Order of two Bloch levels at k = (1/2, 1/2, 1/2) in a body-centred tetragonal lattice with space group I4/m

A particle in the infinite continuum has H = −∇² + V, with

V = 0.4 C₁ + 0.3 C₂
C₁ = cos x cos z + cos y cos z
C₂ = cos(2x − y) cos z + cos(x + 2y) cos z

The coordinates are the phases bᵢ·r of the conventional cell's reciprocal basis, so ∇² = ∂x² + ∂y² + 0.75∂z², with energies in units of ħ²b₁²/2m. Reciprocal vectors G = (h, j, l) have integer entries with h + j + l even, and |G|² = h² + j² + 0.75l².

At Bloch vectors ±k, with k = (1/2, 1/2, 1/2), sector A is even under (x, y, z) → (x, y, −z), and odd under (−y, x, z). Sector B is even under (y, −x, −z), and odd under (−x, −y, −z). Bound their lowest levels, E_A and E_B, and Δ = E_B − E_A.

Bounds are rounded outwards (lower ones down, upper ones up), and each term in a sum's upper bound is rounded up. Percentages, and bounds on Δ for this V, come from the printed numbers.

Term by term, V ≥ v = −(0.4×2 + 0.3×2) = −1.4.

Sector A has symmetrized waves of kinetic energy 0.6875, 2.1875, 2.6875, …, of which twelve are needed.

function | kinetic energy t | mean square
f₁ = sin(x/2) sin(y/2) cos(z/2) | 0.6875 | 1/8
f₂ = sin(x/2) sin(y/2) cos(3z/2) | 2.1875 | 1/8
f₃ = cos(3x/2 + y/2) cos(z/2) − cos(x/2 − 3y/2) cos(z/2) | 2.6875 | 1/2
f₄ = cos(3x/2 − y/2) cos(z/2) − cos(x/2 + 3y/2) cos(z/2) | 2.6875 | 1/2
f₅ = cos(3x/2 + y/2) cos(3z/2) − cos(x/2 − 3y/2) cos(3z/2) | 4.1875 | 1/2
f₆ = cos(3x/2 − y/2) cos(3z/2) − cos(x/2 + 3y/2) cos(3z/2) | 4.1875 | 1/2
f₇ = sin(3x/2) sin(3y/2) cos(z/2) | 4.6875 | 1/8
f₈ = sin(3x/2) sin(3y/2) cos(3z/2) | 6.1875 | 1/8
f₉ = cos(5x/2 − y/2) cos(z/2) − cos(x/2 + 5y/2) cos(z/2) | 6.6875 | 1/2
f₁₀ = cos(5x/2 − y/2) cos(3z/2) − cos(x/2 + 5y/2) cos(3z/2) | 8.1875 | 1/2
f₁₁ = cos(5x/2 − 3y/2) cos(z/2) − cos(3x/2 + 5y/2) cos(z/2) | 8.6875 | 1/2
f₁₂ = cos(5x/2 − 3y/2) cos(3z/2) − cos(3x/2 + 5y/2) cos(3z/2) | 10.1875 | 1/2

C₁f₁ = −(1/2) f₁ − (1/2) f₂ − (1/8) f₃ + (1/8) f₄ − (1/8) f₅ + (1/8) f₆
C₂f₁ = (1/8) f₄ + (1/8) f₆ − (1/4) f₇ − (1/4) f₈ − (1/8) f₉ − (1/8) f₁₀ + (1/8) f₁₁ + (1/8) f₁₂
Vf₁ = −0.2 f₁ − 0.2 f₂ − 0.05 f₃ + 0.0875 f₄ − 0.05 f₅ + 0.0875 f₆ − 0.075 f₇ − 0.075 f₈ − 0.0375 f₉ − 0.0375 f₁₀ + 0.0375 f₁₁ + 0.0375 f₁₂

So f₁ has energy θ = 0.6875 − 0.2 = 0.4875, and squared couplings (after normalization) w₂ = 0.2² = 0.04, w₃ = 0.05²×4 = 0.01, w₄ = 0.0875²×4 = 0.030625, w₅ = 0.05²×4 = 0.01, w₆ = 0.0875²×4 = 0.030625, w₇ = 0.075² = 0.005625, w₈ = 0.075² = 0.005625, w₉ = 0.0375²×4 = 0.005625, w₁₀ = 0.0375²×4 = 0.005625, w₁₁ = 0.0375²×4 = 0.005625 and w₁₂ = 0.0375²×4 = 0.005625. W = V − v is nonnegative with mean 1.2 in f₁, so Cauchy–Schwarz gives W ≥ |Wf₁⟩⟨Wf₁|/⟨f₁, Wf₁⟩ (Aronszajn). This rank-one term lifts the lowest level of −∇² + v from −0.7125 to at least E, for any E between that and the next level, 0.7875, at which Σ w/(t + v − E) ≤ 1.2²/(E + 0.7125) − 1.2. At E = 0.34 the left side is 0.04/0.4475 + 0.040625/0.9475 + 0.040625/2.4475 + 0.005625/2.9475 + 0.005625/4.4475 + 0.005625/4.9475 + 0.005625/6.4475 + 0.005625/6.9475 + 0.005625/8.4475 ≤ 0.090 + 0.043 + 0.017 + 0.002 + 0.002 + 0.002 + 0.001 + 0.001 + 0.001 = 0.159 and the right is at least 0.168, so E_A ≥ 0.34. V averages 0 in f₂, so f₁ + u f₂ has energy (0.4875 − 0.4 u + 2.1875 u²)/(1 + u²), and u = 0.12 gives E_A ≤ 0.47.

Sector B starts at t = 0.6875, 2.1875, 2.6875, …, of which twelve are needed.

function | t | mean square
g₁ = sin(x/2) sin(y/2) sin(z/2) | 0.6875 | 1/8
g₂ = sin(x/2) sin(y/2) sin(3z/2) | 2.1875 | 1/8
g₃ = cos(3x/2 + y/2) sin(z/2) − cos(x/2 − 3y/2) sin(z/2) | 2.6875 | 1/2
g₄ = cos(3x/2 − y/2) sin(z/2) − cos(x/2 + 3y/2) sin(z/2) | 2.6875 | 1/2
g₅ = cos(3x/2 + y/2) sin(3z/2) − cos(x/2 − 3y/2) sin(3z/2) | 4.1875 | 1/2
g₆ = cos(3x/2 − y/2) sin(3z/2) − cos(x/2 + 3y/2) sin(3z/2) | 4.1875 | 1/2
g₇ = sin(3x/2) sin(3y/2) sin(z/2) | 4.6875 | 1/8
g₈ = sin(3x/2) sin(3y/2) sin(3z/2) | 6.1875 | 1/8
g₉ = cos(5x/2 − y/2) sin(z/2) − cos(x/2 + 5y/2) sin(z/2) | 6.6875 | 1/2
g₁₀ = cos(5x/2 − y/2) sin(3z/2) − cos(x/2 + 5y/2) sin(3z/2) | 8.1875 | 1/2
g₁₁ = cos(5x/2 − 3y/2) sin(z/2) − cos(3x/2 + 5y/2) sin(z/2) | 8.6875 | 1/2
g₁₂ = cos(5x/2 − 3y/2) sin(3z/2) − cos(3x/2 + 5y/2) sin(3z/2) | 10.1875 | 1/2

C₁g₁ = (1/2) g₁ − (1/2) g₂ + (1/8) g₃ − (1/8) g₄ − (1/8) g₅ + (1/8) g₆
C₂g₁ = −(1/8) g₄ + (1/8) g₆ + (1/4) g₇ − (1/4) g₈ + (1/8) g₉ − (1/8) g₁₀ − (1/8) g₁₁ + (1/8) g₁₂
Vg₁ = 0.2 g₁ − 0.2 g₂ + 0.05 g₃ − 0.0875 g₄ − 0.05 g₅ + 0.0875 g₆ + 0.075 g₇ − 0.075 g₈ + 0.0375 g₉ − 0.0375 g₁₀ − 0.0375 g₁₁ + 0.0375 g₁₂

Here θ = 0.6875 + 0.2 = 0.8875, and w₂ = 0.2² = 0.04, w₃ = 0.05²×4 = 0.01, w₄ = 0.0875²×4 = 0.030625, w₅ = 0.05²×4 = 0.01, w₆ = 0.0875²×4 = 0.030625, w₇ = 0.075² = 0.005625, w₈ = 0.075² = 0.005625, w₉ = 0.0375²×4 = 0.005625, w₁₀ = 0.0375²×4 = 0.005625, w₁₁ = 0.0375²×4 = 0.005625 and w₁₂ = 0.0375²×4 = 0.005625. Now W has mean 1.6, and E = 0.61 lies between −0.7125 and 0.7875. The sum is 0.04/0.1775 + 0.040625/0.6775 + 0.040625/2.1775 + 0.005625/2.6775 + 0.005625/4.1775 + 0.005625/4.6775 + 0.005625/6.1775 + 0.005625/6.6775 + 0.005625/8.1775 ≤ 0.226 + 0.060 + 0.019 + 0.003 + 0.002 + 0.002 + 0.001 + 0.001 + 0.001 = 0.315, against 1.6²/1.3225 − 1.6 ≥ 0.335, so E_B ≥ 0.61. V averages 0 in g₂, so g₁ + u g₂ has energy (0.8875 − 0.4 u + 2.1875 u²)/(1 + u²), and u = 0.15 gives E_B ≤ 0.86.

So far 0.14 ≤ Δ ≤ 0.52, which already puts A lower. Now let P project on a sector's n functions of least kinetic energy, listed above or not. Ritz's upper bound ignores the rest. Schur's lower bound keeps the couplings to them, but lowers V to −1.4 among them. Aronszajn's lowers W = V + 1.4 ≥ 0 to WP(PWP)⁻¹PW, and also bounds the second level, which Temple's inequality needs.

sector | n | Ritz (upper) | Schur | Aronszajn | Temple | (upper − best lower)/splitting | time
A | 1 | 0.49 | 0.33 | 0.34 | 0.09 | 37% | 3 ms
A | 4 | 0.441 | 0.411 | 0.412 | 0.384 | 7.1% | 4 ms
A | 9 | 0.4241 | 0.4186 | 0.4187 | 0.4041 | 1.3% | 5 ms
A | 21 | 0.41962 | 0.41951 | 0.41951 | 0.41892 | 0.027% | 7 ms
A | 48 | 0.4195280 | 0.4195249 | 0.4195249 | 0.4194947 | 0.00076% | 12 ms
B | 1 | 0.89 | 0.59 | 0.61 | −1.16 | 69% | 5 ms
B | 4 | 0.843 | 0.818 | 0.819 | 0.793 | 5.9% | 4 ms
B | 9 | 0.8302 | 0.8271 | 0.8271 | 0.8152 | 0.76% | 5 ms
B | 21 | 0.827764 | 0.827686 | 0.827686 | 0.827130 | 0.019% | 6 ms
B | 48 | 0.8276974 | 0.8276955 | 0.8276955 | 0.8276725 | 0.00047% | 12 ms

Hence 0.4081675 ≤ Δ ≤ 0.4081725, and A is lower. Among all the levels at this k (uncertified), E_A is band 1 and E_B is band 4.

First-order perturbation theory gives Δ = 0.4. Second order gives 0.4875 − 0.04/1.5 − 0.040625/2 − 0.040625/3.5 − 0.005625/4 − 0.005625/5.5 − 0.005625/6 − 0.005625/7.5 − 0.005625/8 − 0.005625/9.5 ≈ 0.4235 for A, which is provably too high, by about 0.97% of |Δ|. For B it gives 0.8875 − 0.04/1.5 − 0.040625/2 − 0.040625/3.5 − 0.005625/4 − 0.005625/5.5 − 0.005625/6 − 0.005625/7.5 − 0.005625/8 − 0.005625/9.5 ≈ 0.8235, which is provably too low, by about 1.0% of |Δ|.

With λV in place of V, second order predicts Δ ≈ 0.4 λ.

λ | predicted | certified Δ
−1 | −0.400 | [−0.409, −0.408]
0.25 | 0.100 | [0.100, 0.101]
0.5 | 0.200 | [0.201, 0.202]
1 | 0.400 | [0.408, 0.409]
2 | 0.800 | [0.855, 0.856]
4 | 1.60 | [1.81, 1.82]